Width of the third band of the optical superlattice −5 cos 4x + 4 cos 8x − 10 cos 10x

An atom on the infinite line has H = −d²/dx² + V with V = −5 cos 4x + 4 cos 8x − 10 cos 10x, of period π, in recoil units. Bound the width of band 3, counting the lowest as 1.

Bounds are rounded outwards (lower ones down, upper ones up). Percentages, and bounds on the width for this V, come from the printed numbers.

V is even, so by Floquet theory gap n lies between the levels aₙ and bₙ that grow out of cos nx and sin nx. Band 3 runs from max(a₂, b₂) to min(a₃, b₃), and bounding all four as below shows that these are b₂ and a₃. Subdividing the period proves V ≥ v = −14.8, against −19 from the amplitudes alone.

b₂ is the lowest level among sin 2x, sin 4x, sin 6x, …, where
V sin 2x = 2.5 sin 2x − 4.5 sin 6x + 5 sin 8x + 2 sin 10x − 5 sin 12x
V sin 4x = −2 sin 4x + 5 sin 6x − 2.5 sin 8x + 2 sin 12x − 5 sin 14x
V sin 6x = −4.5 sin 2x + 5 sin 4x − 2.5 sin 10x + 2 sin 14x − 5 sin 16x
V sin 8x = 5 sin 2x − 2.5 sin 4x − 2.5 sin 12x + 2 sin 16x − 5 sin 18x
V sin 10x = 2 sin 2x − 2.5 sin 6x − 2.5 sin 14x + 2 sin 18x − 5 sin 20x
Twice the mean of f(H − E)g, for f and g up to sin 10x, is the matrix

  [6.5 − E, 0, −4.5, 5, 2]
  [0, 14 − E, 5, −2.5, 0]
  [−4.5, 5, 36 − E, 0, −2.5]
  [5, −2.5, 0, 64 − E, 0]
  [2, 0, −2.5, 0, 100 − E]

At E = 5.28 its pivots in Gaussian elimination (exact in sign) are 1.22, 8.72, 11.3, 2.41 and −27.9. As one is negative, min–max gives b₂ < 5.28. On the omitted waves H − E ≥ q² + v − E, where q ≥ 12 is the wave number. So the Schur complement is at least the matrix minus Σ uuᵀ/(q² + v − E), with u each wave's column of couplings. For the lower bound take E = 5.07:

omitted | u | denominator
sin 12x | (−5, 2, 0, −2.5, 0) | 144 − 14.8 − 5.07 = 124.13
sin 14x | (0, −5, 2, 0, −2.5) | 196 − 14.8 − 5.07 = 176.13
sin 16x | (0, 0, −5, 2, 0) | 256 − 14.8 − 5.07 = 236.13
sin 18x | (0, 0, 0, −5, 2) | 324 − 14.8 − 5.07 = 304.13
sin 20x | (0, 0, 0, 0, −5) | 400 − 14.8 − 5.07 = 380.13

The entries that change are
(1, 1): 1.43 − 25/124.13 ≈ 1.228598
(1, 2): 0 + 10/124.13 ≈ 0.080561
(1, 4): 5 − 12.5/124.13 ≈ 4.899299
(2, 2): 8.93 − 4/124.13 − 25/176.13 ≈ 8.755835
(2, 3): 5 + 10/176.13 ≈ 5.056776
(2, 4): −2.5 + 5/124.13 ≈ −2.459720
(2, 5): 0 − 12.5/176.13 ≈ −0.070970
(3, 3): 30.93 − 4/176.13 − 25/236.13 ≈ 30.801416
(3, 4): 0 + 10/236.13 ≈ 0.042350
(3, 5): −2.5 + 5/176.13 ≈ −2.471612
(4, 4): 58.93 − 6.25/124.13 − 4/236.13 − 25/304.13 ≈ 58.780508
(4, 5): 0 + 10/304.13 ≈ 0.032881
(5, 5): 94.93 − 6.25/176.13 − 4/304.13 − 25/380.13 ≈ 94.815596

The pivots become 1.23, 8.75, 11.0, 3.27 and 2.16. As none is negative, b₂ ≥ 5.07.

a₃ is the second level among cos x, cos 3x, cos 5x, …, where
V cos x = −2.5 cos 3x − 2.5 cos 5x + 2 cos 7x − 3 cos 9x − 5 cos 11x
V cos 3x = −2.5 cos x + 2 cos 5x − 7.5 cos 7x + 2 cos 11x − 5 cos 13x
V cos 5x = −2.5 cos x + 2 cos 3x − 5 cos 5x − 2.5 cos 9x + 2 cos 13x − 5 cos 15x
V cos 7x = 2 cos x − 7.5 cos 3x − 2.5 cos 11x + 2 cos 15x − 5 cos 17x
V cos 9x = −3 cos x − 2.5 cos 5x − 2.5 cos 13x + 2 cos 17x − 5 cos 19x
Up to cos 9x the matrix is

  [1 − E, −2.5, −2.5, 2, −3]
  [−2.5, 9 − E, 2, −7.5, 0]
  [−2.5, 2, 20 − E, 0, −2.5]
  [2, −7.5, 0, 49 − E, 0]
  [−3, 0, −2.5, 0, 81 − E]

At E = 7.71 its pivots are −6.71, 2.22, 9.35, 0.300 and −61.0. As two are negative, a₃ < 7.71. For the lower bound take E = 7.45:

omitted | u | denominator
cos 11x | (−5, 2, 0, −2.5, 0) | 121 − 14.8 − 7.45 = 98.75
cos 13x | (0, −5, 2, 0, −2.5) | 169 − 14.8 − 7.45 = 146.75
cos 15x | (0, 0, −5, 2, 0) | 225 − 14.8 − 7.45 = 202.75
cos 17x | (0, 0, 0, −5, 2) | 289 − 14.8 − 7.45 = 266.75
cos 19x | (0, 0, 0, 0, −5) | 361 − 14.8 − 7.45 = 338.75

The entries that change are
(1, 1): −6.45 − 25/98.75 ≈ −6.70316
(1, 2): −2.5 + 10/98.75 ≈ −2.39873
(1, 4): 2 − 12.5/98.75 ≈ 1.87342
(2, 2): 1.55 − 4/98.75 − 25/146.75 ≈ 1.33914
(2, 3): 2 + 10/146.75 ≈ 2.06814
(2, 4): −7.5 + 5/98.75 ≈ −7.44937
(2, 5): 0 − 12.5/146.75 ≈ −0.08518
(3, 3): 12.55 − 4/146.75 − 25/202.75 ≈ 12.39944
(3, 4): 0 + 10/202.75 ≈ 0.04932
(3, 5): −2.5 + 5/146.75 ≈ −2.46593
(4, 4): 41.55 − 6.25/98.75 − 4/202.75 − 25/266.75 ≈ 41.37326
(4, 5): 0 + 10/266.75 ≈ 0.03749
(5, 5): 73.55 − 6.25/146.75 − 4/266.75 − 25/338.75 ≈ 73.41861

The pivots become −6.70, 2.20, 9.34, 0.537 and 10.8. As only one is negative, a₃ ≥ 7.45.

So 2.17 ≤ a₃ − b₂ ≤ 2.64. With other numbers of waves in each sector:

waves | b₂ | a₃ | uncertainty/width | time
2 | [4.1, 6.6] | [5.9, 9.8] | 268% | 3 ms
3 | [4.89, 5.76] | [6.7, 9.2] | 141% | 2 ms
4 | [5.06, 5.30] | [7.44, 7.72] | 22% | 3 ms
5 | [5.07, 5.28] | [7.45, 7.71] | 20% | 2 ms
6 | [5.090, 5.102] | [7.45, 7.65] | 8.9% | 3 ms
7 | [5.0907, 5.0964] | [7.475, 7.489] | 0.83% | 2 ms
8 | [5.09106, 5.09176] | [7.4757, 7.4797] | 0.20% | 2 ms
9 | [5.09108, 5.09122] | [7.47598, 7.47612] | 0.012% | 3 ms
10 | [5.091090, 5.091168] | [7.47598, 7.47612] | 0.0091% | 4 ms
11 | [5.0910929, 5.0910963] | [7.475989, 7.476050] | 0.0027% | 3 ms
12 | [5.0910929, 5.0910940] | [7.4759911, 7.4759944] | 0.00018% | 3 ms

The width therefore lies in [2.3848971, 2.3849015], about 48% of the free value 9 − 4. Against a₃ ≈ 7.4760, the upper bound from five waves, 7.7019, is 0.2259 too high and the lower one, 7.4525, is 0.0235 too low. Using the smallest denominator throughout would leave it 0.1238 too low. Aronszajn's projection of V − v on the same waves leaves it 0.0166 too low.

A band's Wannier function is centred on x = 0 if its two edges have the same parity, and on π/2 otherwise (Kohn, Zak). Certified with up to 24 waves, and rounded outwards:

band | bottom | top | centre
1 | a₀ ≥ −1.32 | b₁ ≤ −0.76 | π/2
2 | a₁ ≥ −0.19 | a₂ ≤ 0.92 | 0
3 | b₂ ≥ 5.09 | a₃ ≤ 7.48 | π/2
4 | b₃ ≥ 9.13 | b₄ ≤ 12.82 | 0
5 | a₄ ≥ 17.07 | a₅ ≤ 20.50 | 0

Changing one amplitude:

amplitude of cos 10x | width of band 3
10 | [2.38, 2.39]
0 | [3.25, 3.26]
−5 | [2.82, 2.83]
−10 | [2.38, 2.39]
−20 | [1.58, 1.59]
−30 | [0.976, 0.977]